Ground-state bootstrap of two coupled Kerr oscillators and one linear mode with two-photon driving

Bosonic modes a, b and c have, with no cut-off on the number of quanta,
  H = a†²a² − a†a + 2b†²b² − 2b†b + 0.5(b†² + b²) + c†c − 0.5a†b†ab − 0.25(b†c† + bc).
Bound its lowest eigenvalue E₀ on both sides.

Bounds, including derived ones, are rounded outwards (lower ones down, upper ones up). Widths, growth factors and percentages come from the printed numbers, and keep two significant digits.

H conserves a†a. Means are taken in a ground state, averaged over all phase rotations that fix H and complex conjugation, so they are real. The equations of motion are
  [a, H] = 2a†a² − 0.5b†ab − a
  [b, H] = −0.5a†ab + 4b†b² + b† − 2b − 0.25c†
  [c, H] = −0.25b† + c
Stationarity, ⟨[O, H]⟩ = 0, gives
  O = b²: −⟨a†ab²⟩ + 8⟨b†b³⟩ + 2⟨b†b⟩ − 0.5⟨c†b⟩ + 1 = 0
  O = c²: −0.5⟨c†b⟩ + 2⟨c²⟩ = 0
  O = bc: −0.5⟨a†abc⟩ + 4⟨b†b²c⟩ − 0.25⟨b†b⟩ − ⟨bc⟩ + ⟨c†b⟩ − 0.25⟨c†c⟩ − 0.25 = 0
No operator lowers the ground energy, so ⟨O†[H, O]⟩ ≥ 0:
  O = a: −2⟨a†²a²⟩ + 0.5⟨a†b†ab⟩ + ⟨a†a⟩ ≥ 0
  O = a†: 2⟨a†²a²⟩ − 0.5⟨a†b†ab⟩ + 3⟨a†a⟩ − 0.5⟨b†b⟩ − 1 ≥ 0
  O = b: 0.5⟨a†b†ab⟩ − 4⟨b†²b²⟩ − ⟨b²⟩ + 2⟨b†b⟩ + 0.25⟨bc⟩ ≥ 0
  O = b†: −0.5⟨a†b†ab⟩ + 4⟨b†²b²⟩ − 0.5⟨a†a⟩ + ⟨b²⟩ + 6⟨b†b⟩ − 0.25⟨bc⟩ − 2 ≥ 0
  O = a†b: 2.5⟨a†²b†a²b⟩ − 4.5⟨a†b†²ab²⟩ − ⟨a†ab²⟩ + 6⟨a†b†ab⟩ + 0.25⟨a†abc⟩ − 4.5⟨b†²b²⟩ − ⟨b²⟩ + ⟨b†b⟩ + 0.25⟨bc⟩ ≥ 0

A product of two consecutive integers is nonnegative, so it may be subtracted:
  H − 0.517(a†a − 1)(a†a − 2) − 0.000928(a†a − 2)(a†a − 3) − 0.376(b†b − 1)(b†b − 2) − 0.00113(b†b − 2)(b†b − 3) − 0.00381(a†a + b†b − 1)(a†a + b†b − 2) − 0.123(a†a + b†b − 2)(a†a + b†b − 3) − 0.00112(a†a + b†b − 3)(a†a + b†b − 4) = 0.354142a†²a² − 0.75586a†b†ab + 1.49494b†²b² + 0.544052a†a + 0.5(b†² + b²) − 0.73714b†b − 0.25(b†c† + bc) + c†c − 2.557408
This equals −3.96 + Σ v†Gv, where the positive pivots of G's Gaussian elimination show that it is a sum of squares:
  v = (b², b†b, a†a, b†², 1), G = [0.26944, −0.166, 0.052, 0, 0.299; −0.166, 1.2, −0.37793, 0.166, −1.05122; 0.052, −0.37793, 0.354142, −0.052, 0.094955; 0, 0.166, −0.052, 0.0255, −0.131; 0.299, −1.05122, 0.094955, −0.131, 1.288292], pivots ≈ 0.27, 1.1, 0.24, 4.0×10⁻⁴, 0.034
    v†Gv = 0.354142a†²a² − 0.75586a†b†ab + 1.49494b†²b² + 0.544052a†a + 0.5(b†² + b²) − 0.80044b†b + 1.339292
  v = (c, b†), G = [1, −0.25; −0.25, 0.0633], pivots ≈ 1.0, 8.0×10⁻⁴
    v†Gv = 0.0633b†b − 0.25(b†c† + bc) + c†c + 0.0633
So E₀ ≥ −3.96. With squares only, the optimum has ⟨(a†a − 1)(a†a − 2)⟩ = −0.22, which no whole number of quanta allows. Imposing the sign of such products, near the mean numbers that diagonalization gives for the Kerr modes and their total, closes 44% of its distance from the best upper bound found below.

By themselves, squares O†O with O above weight 2 add nothing, since their leading terms can't cancel. They count in the rows that impose both ⟨O†O⟩ ≥ 0 and ⟨O†[H, O]⟩ ≥ 0, which do not use the products. The weights are 1 for a and b and 2 for c. The table has the least and greatest ⟨H⟩ that the constraints allow, for all O up to a weight, from exactly checked semidefinite duals. The width between them is relative to 2.10, the best upper bound's gain over the best coherent state, whose energy is about −1.666.

constraints | free moments | lower | upper | width | seconds
squares only | 13 | −4.031 | none | — | 0.05
squares and such products | 13 | −3.914 | none | — | 0.08
both, weight 2 | 17 | −4.031 | −0.61 | 1.6 | 0.1
both, weight 3 | 43 | −3.93 | −2.87 | 0.50 | 1
both, weight 4 | 86 | −3.7661333 | −3.76579 | 1.6×10⁻⁴ | 2

A trial state with 18 oscillator states a mode gives E₀ ≤ −3.7661308. With constraints left out at weight 4, each bound's distance from the opposite end of the best interval, [−3.7661333, −3.7661308], grows by the factor in brackets:

restriction | lower | upper
O above weight 2 only annihilates | −4.04 (×1.1×10⁵) | −0.61 (×9200)
O above weight 2 has at most one creation operator | −3.76712 (×400) | −3.11 (×1900)
no O above weight 2 mixes modes | −3.98 (×86000) | −2.65 (×3300)
⟨O†[H, O]⟩ ≥ 0 only to weight 3, stationarity kept | −3.7673 (×470) | −3.27 (×1400)
⟨O†O⟩ only to weight 3 | −3.859 (×37000) | −3.13 (×1900)

With ⟨H⟩ at most the trial state's energy, the constraints bound other means, beside uncertified values.

mean of | certified at weight 4 | an optimum with squares only
a†a | [0.99999, 1.00001] | 1.32
b†b | [1.08000, 1.08002] | 1.28
c†c | [0.02314, 0.02315] | 0.14
a†²a² | [−0.00001, 0.00001] | 0.42
a†b†ab | [1.08000, 1.08002] | 1.69

The best coherent state, rounded to a = 0.8, b = 0.9i and c = −0.2i, gives E₀ ≤ −1.657. On the Fock states |1, 0, 1⟩, |1, 1, 0⟩, |1, 2, 1⟩, |1, 3, 0⟩, |1, 4, 1⟩,
  H = [0, 0, 0.5√2, 0, 0; 0, −3.5, −0.25√2, 0.5√6, 0; 0.5√2, −0.25√2, −1, 0, √3; 0, 0.5√6, 0, 3.5, −0.5; 0, 0, √3, −0.5, 14],
and the vector (−0.03, 1, 0.15, −0.17, −0.02) gives E₀ ≤ −3.7602. The ratio ⟨a†²a²⟩/⟨a†a⟩² is in [0, 0.0001], so the number distribution is narrower than Poisson's.